Testing whether energies add for an oscillator with a non-polynomial term in three dimensions

A particle in three dimensions has H = −∇² + V with V = 2r² − 16/(1 + r²) (ħ²/2m = 1). E₀ is its lowest energy. The ground state has no node, so work among radial states. Here ∇²ψ = ψ″ + 2ψ′/r, with weight r². Put y = 1/(1 + r²) ∈ (0, 1], so that y′ = −2ry², r² = 1/y − 1 and V = 2/y − 2 − 16y. Let e₁ and e₂ be the corresponding energies with V replaced by V₁ = 2/y and by V₂ = −2 − 16y. Prove or refute the claim E₀ ≥ e₁ + e₂.

Bounds are rounded outwards (lower ones down, upper ones up). Percentages and bounds on e₁ + e₂ come from the rounded numbers as printed.

Adding the two Hamiltonians counts the kinetic energy twice, so the claim is not automatic. For real W(r), integrating ‖ψ′ + Wψ‖² by parts gives H = A†A + U, with A = d/dr + W and U = V + div W − W², where div W = W′ + 2W/r. As A†A ≥ 0, H ≥ inf U, and a number lies under U if the difference can be written with no negative term.

For V₁. With W = ar, U = (2 − a²)/y + a² + 3a, and inf U is largest near a = 1.41. For W = 141r/100,
  div W = 423/100 and W² = 19881/(10000y) − 19881/10000
  U = 119/(10000y) + 62181/10000
  y(U − 623/100) = 119/10000 − 119y/10000 = (119/10000)(1 − y) ≥ 0
so e₁ ≥ 623/100 = 6.23.

For V₂. With W = ary, U = −2 + (−a² + a − 16)y + (a² + 2a)y², and inf U is largest near a = 3.39. For W = 3ry,
  div W = 3y + 6y² and W² = 9y − 9y²
  U = −2 − 22y + 15y²
  U + 151/15 = 121/15 − 22y + 15y² = 15(y − 11/15)² ≥ 0
so e₂ ≥ −151/15 > −10.07.

For V. The state ψ = y^a has ⟨yⁿ⁺¹⟩/⟨yⁿ⟩ = (4a + 2n − 3)/(2(2a + n)), and kinetic energy 3a(4a − 3)/(2(2a + 1)). So ⟨H⟩ = 3a(4a − 3)/(2(2a + 1)) + 4(2a − 1)/(4a − 5) − 2 − 4(4a − 3)/a, which has a minimum near a = 2.53, and a = 5/2 gives E₀ ≤ 35/8 + 16/5 − 2 − 56/5 = −45/8 < −5.62.

So E₀ ≤ −5.62 < −3.84 ≤ e₁ + e₂, and the claim is false. Numerically (uncertified) e₁ ≈ 6.243, e₂ ≈ −9.149 and E₀ ≈ −5.879, so the sum is off by 29% of the zero-point energy (10.1).